Casimir inequalities for the spin-(½, ½, ½, 3/2, ½) Heisenberg chain of linked pentagons

Each cell n ∈ ℤ has spins aₙ, bₙ, cₙ, dₙ and fₙ of lengths ½, ½, ½, 3/2 and ½ (ħ = 1), and

H = Σₙ [2 (aₙ·bₙ + bₙ·dₙ + dₙ·fₙ + aₙ·cₙ + cₙ·fₙ) + fₙ·aₙ₊₁].

Bound the ground-state energy per cell, e, in exact rationals by adding angular momenta.

Bounds and percentage ranges are rounded outwards (lower ends down, upper ends up). The gap and percentages come from the printed bounds.

Averaged over n, let x = ⟨aₙ·bₙ⟩, y = ⟨bₙ·dₙ⟩, z = ⟨dₙ·fₙ⟩, u = ⟨aₙ·cₙ⟩, v = ⟨cₙ·fₙ⟩ and w = ⟨fₙ·aₙ₊₁⟩, so that e = 2x + 2y + 2z + 2u + 2v + w. A block here is two groups of spins, with one coupling inside each and one between them. The pairs in a group of total length A add up to [A(A + 1) − Σs(s + 1)]/2, and groups of lengths A ≥ B have a scalar product in [−B(A + 1), AB]. A block's lowest level is a linear inequality on the means, and a linear program combines these.

Single bonds give x ≥ −3/4, y ≥ −5/4, z ≥ −5/4, u ≥ −3/4, v ≥ −3/4 and w ≥ −3/4, so e ≥ −3/2 − 5/2 − 5/2 − 3/2 − 3/2 − 3/4 = −41/4 = −10.25.

Blocks of three spins:
- b₁·(a₁ + d₁) ≥ −½×(2 + 1), so x + y ≥ −3/2 (the last optimum had −2).
- f₁·(c₁ + d₁) ≥ −½×(2 + 1), so z + v ≥ −3/2 (was −2).
- f₁·(d₁ + a₂) ≥ −½×(2 + 1), so z + w ≥ −3/2 (was −2).
- c₁·(a₁ + f₁) ≥ −½×(1 + 1), so u + v ≥ −1 (was −3/2).
Then e = 2(x + y) + (z + v) + (z + w) + u + (u + v) ≥ −3 − 3/2 − 3/2 − 3/4 − 1 = −31/4 = −7.75. An optimal point is x = −1/4, y = −5/4, z = −5/4, u = −3/4, v = −1/4, w = −1/4. Such blocks of four, five or six gain nothing in x, y, z, u, v and w alone.

Bring in the uncoupled p = ⟨cₙ·dₙ⟩ and q = ⟨aₙ·dₙ⟩, which must cancel in the end:
- With a₁ + d₁ of length 1 or 2, 4 b₁·(a₁ + d₁) + a₁·d₁ is at least −4 − 5/4 = −21/4 or −6 + 3/4 = −21/4, so 4x + 4y + q ≥ −21/4.
- With c₁ + d₁ of length 1 or 2, 4 f₁·(c₁ + d₁) + c₁·d₁ is at least −4 − 5/4 = −21/4 or −6 + 3/4 = −21/4, so 4z + 4v + p ≥ −21/4.
- a₂·(f₁ + c₂) ≥ −½×(1 + 1), so u + w ≥ −1.
- With a₁ + c₁ of length 0 or 1, −2 d₁·(a₁ + c₁) + 3 a₁·c₁ is at least 0 − 9/4 = −9/4 or −3 + 3/4 = −9/4, so 3u − 2p − 2q ≥ −9/4.
Then e = (1/2)(4x + 4y + q) + (1/2)(4z + 4v + p) + (1/4)u + (u + w) + (1/4)(3u − 2p − 2q) ≥ −21/8 − 21/8 − 3/16 − 1 − 9/16 = −7. An optimal point is x = −1/4, y = −5/4, z = −5/4, u = −3/4, v = 1/8, w = −1/4, p = −3/4, q = 3/4.

All two-group blocks of up to six among seven consecutive spins (ordered a₁, b₁, c₁, d₁, f₁, a₂, …), with 30 unknowns, give e ≥ −6.9984 from 19 inequalities, a separate certificate that is not printed. The uncoupled p and q were picked with hindsight, by trying subsets of the means in this program's certificate.

From above, take products of blocks in which two groups at full length are coupled to their least total spin. The projection theorem gives the moments, and a bond between blocks has their product. Periods of 1 and 2 cells were searched.
- Single spins, repeated every cell: point a₁, d₁ up and b₁, c₁, f₁ down. Then x = −1/4, y = −3/4, z = −3/4, u = −1/4, v = 1/4 and w = −1/4, so e ≤ −15/4 = −3.75.
- Pairs, repeated every cell: couple a₁ with c₁ to a singlet, so that ⟨a₁·c₁⟩ = −3/4; couple d₁ with f₁ to total spin 1, pointing down, so that ⟨d₁·f₁⟩ = −5/4, ⟨dᶻ₁⟩ = −5/4 and ⟨fᶻ₁⟩ = 1/4; point b₁ up. Then x = 0, y = −5/8, z = −5/4, u = −3/4, v = 0 and w = 0, so e ≤ −21/4 = −5.25.
- Up to five spins, repeated every cell: couple a₁ with c₁ to a singlet, so that ⟨a₁·c₁⟩ = −3/4; couple d₁ with b₁ + f₁ (spin 1) to total spin ½, pointing up, so that, for example, ⟨b₁·d₁⟩ = −5/4, ⟨dᶻ₁⟩ = 5/6 and ⟨bᶻ₁⟩ = −1/6. Then x = 0, y = −5/4, z = −5/4, u = −3/4, v = 0 and w = 0, so e ≤ −13/2 = −6.5.

Numerically, locally translation-invariant density matrices on 9 spins certify e ≥ −6.6924 (0.9 s for the best cluster tried), and a matrix-product state of bond dimension 32 certifies e ≤ −6.6885 (0.9 s). The gap between the rational bounds −6.9984 (from all two-group blocks) and −13/2 is 0.4984, about 7.5% of |e| ≈ 6.6885. By the numerical bounds, the rational lower bound's own error is 61 to 63% of that gap.

The matrix-product state has x = −0.0773, y = −1.2246, z = −1.2121, u = −0.7123, v = −0.0674, w = −0.1011, p = −0.0367 and q = 0.0080 (uncertified). Its excess over −7 is the sum of each inequality's slack times its multiplier:

inequality | slack | multiplier | product
4x + 4y + q ≥ −21/4 | 0.0504 | 1/2 | 0.0252
4z + 4v + p ≥ −21/4 | 0.0953 | 1/2 | 0.0477
u ≥ −3/4 | 0.0377 | 1/4 | 0.0094
u + w ≥ −1 | 0.1866 | 1 | 0.1866
3u − 2p − 2q ≥ −9/4 | 0.1705 | 1/4 | 0.0426

These products, from the rounded means, add up to 0.3115.

With coupling J on the w bonds, e = 2x + 2y + 2z + 2u + 2v + Jw. Keep to coupled pairs. Other blocks then matter too:
- f₁·(c₁ + d₁ + a₂) ≥ −½×(5/2 + 1), so z + v + w ≥ −7/4.

J | optimal x, y, z, u, v, w | e ≥
0 to 4 | −1/4, −5/4, −5/4, −3/4, −1/4, −1/4 | −15/2 − (1/4)J
4 to 8 | −1/4, −5/4, −3/4, −1/4, −1/4, −3/4 | −11/2 − (3/4)J